H₄³⁺ as a rectangle: a lower bound from the local energy of a combination of Slater functions

An electron moves around these fixed nuclei, with positions (x, y, z) in bohr:
  1: charge 1 at (0.7, 0.5, 0)
  2: charge 1 at (0.7, −0.5, 0)
  3: charge 1 at (−0.7, 0.5, 0)
  4: charge 1 at (−0.7, −0.5, 0)
E is the ground-state energy. In atomic units, without the constant repulsion between the nuclei, H = −∇²/2 + V, where V is the sum over the nuclei of −(charge)/(distance from the nucleus). Write Δ for ∇².
A variational calculation with many Gaussians gives E ≈ −3.0316 (computed). The task is to prove a lower bound without a basis set.

Terms that are alike share a coefficient, and are written as sums:
  Σ is over all the nuclei
  Σ_K is over the pairs (1, 2) and (3, 4), 1.0 apart
  Σ_L is over the pairs (1, 3) and (2, 4), 1.4 apart
  Σ_M is over the pairs (1, 4) and (2, 3), 1.7 apart
Inside a sum, a is the electron's distance from the first nucleus and b from the second. So |∇a| = 1 and Δa = 2/a, and c = ∇a·∇b is the cosine of the angle between the directions to the two nuclei. Also r² = x² + y² + z².

For a positive function P, which may have cusps but no kink across a surface, the local energy of φ = P is
  W = Hφ/φ = V − ΔP/(2P).
For any state ψ, integration by parts gives ⟨ψ|H − W|ψ⟩ = ∫|∇ψ − ψ∇φ/φ|²/2 ≥ 0, so E ≥ inf W (Barta's inequality). If P is a linear combination of fixed functions, W ≥ a given bound is one linear constraint on the coefficients for each point, so the best bound comes from linear programs, and needs no integrals. Only a few constraints are active. Adding a multiple of f to P changes W at the rate ((V − W)f − Δf/2)/P. The sum of these rates, weighted by the active constraints' Lagrange multipliers, is the rate at which the best bound starts to change, so it gives the coefficient's sign. The exception is an f that outgrows P far away, as a negative coefficient would then make P negative. Limits are for ε → 0⁺. Where W diverges, the constraint is that its leading coefficient is not negative, and the rates are those of that coefficient. The rates use the printed coefficients. Multipliers and optimized values are only computed. The multipliers add up to 1, apart from those where W diverges, and negligible ones are left out. “Proved” means that P > 0 and W ≥ the bound were verified for all configurations by interval arithmetic on boxes, with 1/r as a coordinate far away, and with each pole bounded through its coefficient. Proved bounds are rounded down, and the gaps and their percentages come from the bounds and E as printed.

Far away, W tends to −k²/2 if P falls off as exp(−kr), so the bound can only approach E if k ≤ √(−2E) ≈ 2.46. Start with equal orbitals on all the nuclei, P = Σ(exp(−2.2a)). At a nucleus, W has a pole with coefficient 2.2/P minus the charge. For one nucleus of each kind:
  nucleus 1: P ≈ 1.179, coefficient 0.866
No pole is negative, and E ≥ −4.52 is proved, which leaves a gap of 1.5 to the computed E. W is lowest at (0, 0, 0), 0.86 from nuclei 1, 2, 3 and 4, which is constraint (1).

Each new term comes from a scan of simple ones, with exponents and constants sized from the variational calculation. Every candidate in turn is added, with all the coefficients roughly optimized, and is set aside if that fails or makes them very large. One of the rest is picked by how close its bound comes to the computed E, with a penalty for a long formula. The other candidates shown are sampled afterwards, favouring those that gain, but leaving out any that beat it or nearly tie. Pairs of the candidates shown are tried too, though some may be skipped. A pair is kept only if it looks clearly better than those tried that include the term picked and have no tiny coefficient. The search also tries dropping a term that it added earlier. These tries are reported only when they are adopted.

Round 1. About 70 candidates are tried for a term βf, including these:
  f = Σ_M((a − b) exp(−2.2a) + (b − a) exp(−2.2b)), Δf = Σ_M((2/a − 2/b − 8.8 + 4.4b/a + 4.84a − 4.84b + 4.4c) exp(−2.2a) + (−2/a + 2/b − 8.8 + 4.4a/b − 4.84a + 4.84b + 4.4c) exp(−2.2b)).
  f = z² exp(−2.2√(2 + r²))/(2 + r²), Δf = (2/(2 + r²) − 15.4z²/((2 + r²)√(2 + r²)) − 14z²/(2 + r²)² + 4.84r²z²/(2 + r²)² + 11r²z²/((2 + r²)²√(2 + r²)) + 8r²z²/(2 + r²)³) exp(−2.2√(2 + r²)).
  f = Σ_L((a − b) exp(−2.2a) + (b − a) exp(−2.2b)), Δf = Σ_L((2/a − 2/b − 8.8 + 4.4b/a + 4.84a − 4.84b + 4.4c) exp(−2.2a) + (−2/a + 2/b − 8.8 + 4.4a/b − 4.84a + 4.84b + 4.4c) exp(−2.2b)).
  f = z² exp(−2.2√(1 + r²))/(1 + r²), Δf = (2/(1 + r²) − 15.4z²/((1 + r²)√(1 + r²)) − 14z²/(1 + r²)² + 4.84r²z²/(1 + r²)² + 11r²z²/((1 + r²)²√(1 + r²)) + 8r²z²/(1 + r²)³) exp(−2.2√(1 + r²)).
  f = Σ_M((a² − b²) exp(−4a) + (b² − a²) exp(−4b)), Δf = Σ_M((−24a + 8b²/a + 16a² − 16b² + 16bc) exp(−4a) + (8a²/b − 24b − 16a² + 16ac + 16b²) exp(−4b)).
  f = Σ_L(exp(−1.1a − 1.1b)), Δf = Σ_L((−2.2/a − 2.2/b + 2.42(1 + c)) exp(−1.1a − 1.1b)).
  f = Σ_L((a − b)² exp(−1.1a − 1.1b)), Δf = Σ_L((4(a − b)/a − 2.2(a − b)²/a − 4(a − b)/b − 2.2(a − b)²/b + 4(1 − c) + 2.42(1 + c)(a − b)²) exp(−1.1a − 1.1b)).
With all the coefficients optimized again:
  f | rate at (1) | best β | bound
  Σ_M((a − b) exp(−2.2a) + (b − a) exp(−2.2b)) | 4.4 | 0.30 | −3.27
  z² exp(−2.2√(2 + r²))/(2 + r²) | −0.037 | −3.7 | −4.38
  Σ_L((a − b) exp(−2.2a) + (b − a) exp(−2.2b)) | 2.9 | 0.27 | −3.72
  z² exp(−2.2√(1 + r²))/(1 + r²) | −0.18 | −0.60 | −4.41
  Σ_M((a² − b²) exp(−4a) + (b² − a²) exp(−4b)) | 2.9 | 0.12 | −4.18
  Σ_L(exp(−1.1a − 1.1b)) | 0.80 | 2.0 | −3.81
  Σ_L((a − b)² exp(−1.1a − 1.1b)) | −1.3 | −0.57 | −3.94
Keep Σ_M((a − b) exp(−2.2a) + (b − a) exp(−2.2b)), so that P = Σ(exp(−2.2a)) + β Σ_M((a − b) exp(−2.2a) + (b − a) exp(−2.2b)).
With β = 0.3, E ≥ −3.28 is proved, which leaves a gap of 0.25.
At the optimum, the active constraints are:
  (1) (1.1, 0, 0), 0.64 from nuclei 1 and 2: multiplier 0.96
  (2) (1.1, 0.6, 0), 0.41 from nucleus 1: multiplier 0.04

Round 2. About 70 candidates are tried for a term γf, including these:
  f = Σ_L(exp(−1.1a − 1.1b)).
  f = Σ_K((a + b) exp(−1.1a − 1.1b)), Δf = Σ_K((2/a − 2.2(a + b)/a + 2/b − 2.2(a + b)/b − 4.4(1 + c) + 2.42(1 + c)(a + b)) exp(−1.1a − 1.1b)). It outgrows P far away, so γ ≥ 0.
  f = Σ_M(ab exp(−2a − 2b)), Δf = Σ_M((2a/b + 2b/a − 8a − 8b + 2c + 8ab − 4ac − 4bc + 8abc) exp(−2a − 2b)).
  f = Σ_L((a + b)² exp(−1.1a − 1.1b)), Δf = Σ_L((4(a + b)/a − 2.2(a + b)²/a + 4(a + b)/b − 2.2(a + b)²/b + 4(1 + c) − 8.8(1 + c)(a + b) + 2.42(1 + c)(a + b)²) exp(−1.1a − 1.1b)). It outgrows P far away, so γ ≥ 0.
  f = Σ_L(exp(−2.2b)/(3 + a) + exp(−2.2a)/(3 + b)), Δf = Σ_L((−4.4/(a(3 + b)) + 4.84/(3 + b) − 2/(b(3 + b)²) + 4.4c/(3 + b)² + 2/(3 + b)³) exp(−2.2a) + (−4.4/(b(3 + a)) + 4.84/(3 + a) − 2/(a(3 + a)²) + 4.4c/(3 + a)² + 2/(3 + a)³) exp(−2.2b)).
  f = Σ_M((a + b) exp(−1.1a − 1.1b)), Δf = Σ_M((2/a − 2.2(a + b)/a + 2/b − 2.2(a + b)/b − 4.4(1 + c) + 2.42(1 + c)(a + b)) exp(−1.1a − 1.1b)). It outgrows P far away, so γ ≥ 0.
  f = Σ_K((a − b)² exp(−1.1a − 1.1b)), Δf = Σ_K((4(a − b)/a − 2.2(a − b)²/a − 4(a − b)/b − 2.2(a − b)²/b + 4(1 − c) + 2.42(1 + c)(a − b)²) exp(−1.1a − 1.1b)).
With all the coefficients optimized again:
  f | rates at (1), (2) | weighted sum | best γ | bound
  Σ_L(exp(−1.1a − 1.1b)) | −0.29, −0.21 | −0.29 | −0.057 | −3.255
  Σ_K((a + b) exp(−1.1a − 1.1b)) | 0.21, 0.47 | 0.22 | 0.021 | −3.268
  Σ_M(ab exp(−2a − 2b)) | 0.022, −0.00050 | 0.021 | 3.0 | −3.224
  Σ_L((a + b)² exp(−1.1a − 1.1b)) | 0.27, −0.10 | 0.26 | 0.0079 | −3.268
  Σ_L(exp(−2.2b)/(3 + a) + exp(−2.2a)/(3 + b)) | −0.12, 0.26 | −0.10 | −0.47 | −3.228
  Σ_M((a + b) exp(−1.1a − 1.1b)) | 0.075, −0.065 | 0.069 | 0.069 | −3.268
  Σ_K((a − b)² exp(−1.1a − 1.1b)) | −1.7, 1.1 | −1.6 | −0.010 | −3.255
Keep Σ_M(ab exp(−2a − 2b)), so that P = Σ(exp(−2.2a)) + β Σ_M((a − b) exp(−2.2a) + (b − a) exp(−2.2b)) + γ Σ_M(ab exp(−2a − 2b)).
With γ = 3 and β = 0.268, E ≥ −3.225 is proved, which leaves a gap of 0.19.
At the optimum, the active constraints are:
  (1) (0.95, 0, 0), 0.56 from nuclei 1 and 2: multiplier 1
  (2) (0.7 + ε, 0.5, 0), on nucleus 1: the coefficient of 1/ε in W, multiplier 0.17

Round 3. About 70 candidates are tried for a term δf, including these:
  f = Σ_L(b exp(−2.2a) + a exp(−2.2b)), Δf = Σ_L((2/b − 4.4b/a + 4.84b − 4.4c) exp(−2.2a) + (2/a − 4.4a/b + 4.84a − 4.4c) exp(−2.2b)). It outgrows P far away, so δ ≥ 0.
  f = Σ_L(b² exp(−2.2a) + a² exp(−2.2b)), Δf = Σ_L((6 − 4.4b²/a + 4.84b² − 8.8bc) exp(−2.2a) + (6 − 4.4a²/b + 4.84a² − 8.8ac) exp(−2.2b)). It outgrows P far away, so δ ≥ 0.
  f = Σ_K(exp(−1.1a − 1.1b)/(a + b)), Δf = Σ_K((−2.2/(a(a + b)) − 2.2/(b(a + b)) + 2.42(1 + c)/(a + b) − 2/(a(a + b)²) − 2/(b(a + b)²) + 4.4(1 + c)/(a + b)² + 4(1 + c)/(a + b)³) exp(−1.1a − 1.1b)).
  f = Σ_M((a − b)² exp(−1.1a − 1.1b)), Δf = Σ_M((4(a − b)/a − 2.2(a − b)²/a − 4(a − b)/b − 2.2(a − b)²/b + 4(1 − c) + 2.42(1 + c)(a − b)²) exp(−1.1a − 1.1b)).
  f = Σ_L((a − b) exp(−2.2a) + (b − a) exp(−2.2b)).
With all the coefficients optimized again:
  f | rates at (1), (2) | weighted sum | best δ | bound
  Σ_L(b exp(−2.2a) + a exp(−2.2b)) | 0.90, 1.9 | 1.2 | 0.051 | −3.163
  Σ_L(b² exp(−2.2a) + a² exp(−2.2b)) | 2.3, 2.6 | 2.7 | 0.020 | −3.165
  Σ_K(exp(−1.1a − 1.1b)/(a + b)) | 1.8, 0.47 | 1.9 | 0.0025 | −3.220
  Σ_M((a − b)² exp(−1.1a − 1.1b)) | 0.22, 0.73 | 0.34 | 0.11 | −3.206
  Σ_L((a − b) exp(−2.2a) + (b − a) exp(−2.2b)) | −0.69, −3.5 | −1.3 | −0.046 | −3.186
Keep Σ_L(b exp(−2.2a) + a exp(−2.2b)), so that P = Σ(exp(−2.2a)) + β Σ_M((a − b) exp(−2.2a) + (b − a) exp(−2.2b)) + γ Σ_M(ab exp(−2a − 2b)) + δ Σ_L(b exp(−2.2a) + a exp(−2.2b)).
With δ = 0.05, γ = 2 and β = 0.313, E ≥ −3.165 is proved, which leaves a gap of 0.13.
At the optimum, the active constraints are:
  (1) (0.92, 0, 0), 0.55 from nuclei 1 and 2: multiplier 0.63
  (2) (0, 0.9, 0), 0.81 from nuclei 1 and 3: multiplier 0.37
  (3) (0.7 + ε, 0.5, 0), on nucleus 1: the coefficient of 1/ε in W, multiplier 0.29

Round 4. So far k = 2.2. Try other values in P = Σ(exp(−ka)) + β Σ_M((a − b) exp(−ka) + (b − a) exp(−kb)) + γ Σ_M(ab exp(−2a − 2b)) + δ Σ_L(b exp(−ka) + a exp(−kb)), optimizing the coefficients for each:
  k = 1.7: −3.580
  k = 1.9: −3.363
  k = 2.1: −3.204
  k = 2.2: −3.163
  k = 2.3: −3.221
  k = 2.4: −3.317
So k stays at 2.2.

Round 5. About 70 candidates are tried for a term ηf, including these:
  f = Σ_K((a + b)² exp(−1.1a − 1.1b)), Δf = Σ_K((4(a + b)/a − 2.2(a + b)²/a + 4(a + b)/b − 2.2(a + b)²/b + 4(1 + c) − 8.8(1 + c)(a + b) + 2.42(1 + c)(a + b)²) exp(−1.1a − 1.1b)). It outgrows P far away, so η ≥ 0.
  f = Σ_L(ab exp(−2a − 2b)), Δf = Σ_L((2a/b + 2b/a − 8a − 8b + 2c + 8ab − 4ac − 4bc + 8abc) exp(−2a − 2b)).
  f = Σ(a exp(−2.2a)), Δf = Σ((2/a − 8.8 + 4.84a) exp(−2.2a)).
  f = Σ_L(exp(−2a − 2b)), Δf = Σ_L((−4/a − 4/b + 8 + 8c) exp(−2a − 2b)).
  f = Σ(a exp(−6a)), Δf = Σ((2/a − 24 + 36a) exp(−6a)).
  f = Σ_L(exp(−3a − 3b)), Δf = Σ_L((−6/a − 6/b + 18 + 18c) exp(−3a − 3b)).
  f = Σ_M((a² − b²) exp(−6a) + (b² − a²) exp(−6b)), Δf = Σ_M((−36a + 12b²/a + 36a² − 36b² + 24bc) exp(−6a) + (12a²/b − 36b − 36a² + 24ac + 36b²) exp(−6b)).
With all the coefficients optimized again:
  f | rates at (1), (2), (3) | weighted sum | best η | bound
  Σ_K((a + b)² exp(−1.1a − 1.1b)) | −3.3, 0.87, −1.3 | −2.1 | no gain (meaning under about 1% of what is left to gain)
  Σ_L(ab exp(−2a − 2b)) | 0.0057, 0.15, −0.12 | 0.024 | 0.60 | −3.158
  Σ(a exp(−2.2a)) | 0.089, 0.47, −1.6 | −0.23 | −0.011 | −3.161
  Σ_L(exp(−2a − 2b)) | −0.143, 0.217, 0.0752 | 0.012 | no gain
  Σ(a exp(−6a)) | −0.083, −0.17, −1.3 | −0.49 | −0.081 | −3.146
  Σ_L(exp(−3a − 3b)) | −0.0411, 0.0455, 0.0396 | 0.0024 | no gain
  Σ_M((a² − b²) exp(−6a) + (b² − a²) exp(−6b)) | 3.7, 1.1, −20 | −3.1 | −0.0082 | −3.144
Keep Σ_M((a² − b²) exp(−6a) + (b² − a²) exp(−6b)), so that P = Σ(exp(−2.2a)) + β Σ_M((a − b) exp(−2.2a) + (b − a) exp(−2.2b)) + γ Σ_M(ab exp(−2a − 2b)) + δ Σ_L(b exp(−2.2a) + a exp(−2.2b)) + η Σ_M((a² − b²) exp(−6a) + (b² − a²) exp(−6b)).
With η = −0.008, δ = 0.074, γ = 2.8 and β = 0.343, E ≥ −3.145 is proved, which leaves a gap of 0.11.
At the optimum, the active constraints are:
  (1) (0.87, 0, 0), 0.53 from nuclei 1 and 2: multiplier 0.56
  (2) (0, 1, 0), 0.86 from nuclei 1 and 3: multiplier 0.37
  (3) (0.9, 0.67, 0), 0.26 from nucleus 1: multiplier 0.05
  (4) (0.63, 0.5, 0), 0.070 from nucleus 1: multiplier 0.02

Round 6. About 70 candidates are tried for a term ζf, including these:
  f = Σ_L((a + b) exp(−1.1a − 1.1b)), Δf = Σ_L((2/a − 2.2(a + b)/a + 2/b − 2.2(a + b)/b − 4.4(1 + c) + 2.42(1 + c)(a + b)) exp(−1.1a − 1.1b)).
  f = z² exp(−2.2√(1 + r²))/(1 + r²).
  f = exp(−4√(2 + r²)), Δf = (16r²/(2 + r²) + 4r²/((2 + r²)√(2 + r²)) − 12/√(2 + r²)) exp(−4√(2 + r²)).
  f = Σ_K((a² − b²) exp(−4a) + (b² − a²) exp(−4b)), Δf = Σ_K((−24a + 8b²/a + 16a² − 16b² + 16bc) exp(−4a) + (8a²/b − 24b − 16a² + 16ac + 16b²) exp(−4b)).
  f = z² exp(−4√(1 + r²)), Δf = (2 + 16r²z²/(1 + r²) + 4r²z²/((1 + r²)√(1 + r²)) − 28z²/√(1 + r²)) exp(−4√(1 + r²)).
  f = Σ_K(exp(−3a − 3b)), Δf = Σ_K((−6/a − 6/b + 18 + 18c) exp(−3a − 3b)).
With all the coefficients optimized again:
  f | rates at (1), (2), (3), (4) | weighted sum | best ζ | bound
  Σ_L((a + b) exp(−1.1a − 1.1b)) | −0.38, 0.54, −0.62, −5.6 | −0.16 | no gain
  z² exp(−2.2√(1 + r²))/(1 + r²) | −0.051, −0.061, −0.035, −0.048 | −0.054 | −0.11 | −3.138
  exp(−4√(2 + r²)) | −0.0017, 0.000064, −0.0044, −0.024 | −0.0016 | −23 | −3.122
  Σ_K((a² − b²) exp(−4a) + (b² − a²) exp(−4b)) | 3.1, 0.46, −8.5, −36 | 0.76 | 0.012 | −3.136
  z² exp(−4√(1 + r²)) | −0.0083, −0.0096, −0.0052, −0.0079 | −0.0086 | −0.98 | −3.136
  Σ_K(exp(−3a − 3b)) | 0.53, −0.035, −0.13, 1.2 | 0.30 | 0.054 | −3.136
Keep exp(−4√(2 + r²)), so that P = Σ(exp(−2.2a)) + β Σ_M((a − b) exp(−2.2a) + (b − a) exp(−2.2b)) + γ Σ_M(ab exp(−2a − 2b)) + δ Σ_L(b exp(−2.2a) + a exp(−2.2b)) + η Σ_M((a² − b²) exp(−6a) + (b² − a²) exp(−6b)) + ζ exp(−4√(2 + r²)).
With ζ = −20, η = −0.008, δ = 0.054, γ = 3.2 and β = 0.335, E ≥ −3.125 is proved, which leaves a gap of 0.093.

In all, P = Σ(exp(−2.2a)) + 0.335 Σ_M((a − b) exp(−2.2a) + (b − a) exp(−2.2b)) + 3.2 Σ_M(ab exp(−2a − 2b)) + 0.054 Σ_L(b exp(−2.2a) + a exp(−2.2b)) − 0.008 Σ_M((a² − b²) exp(−6a) + (b² − a²) exp(−6b)) − 20 exp(−4√(2 + r²))
gives E ≥ −3.125. The gap is 3.1% of the binding energy, −E.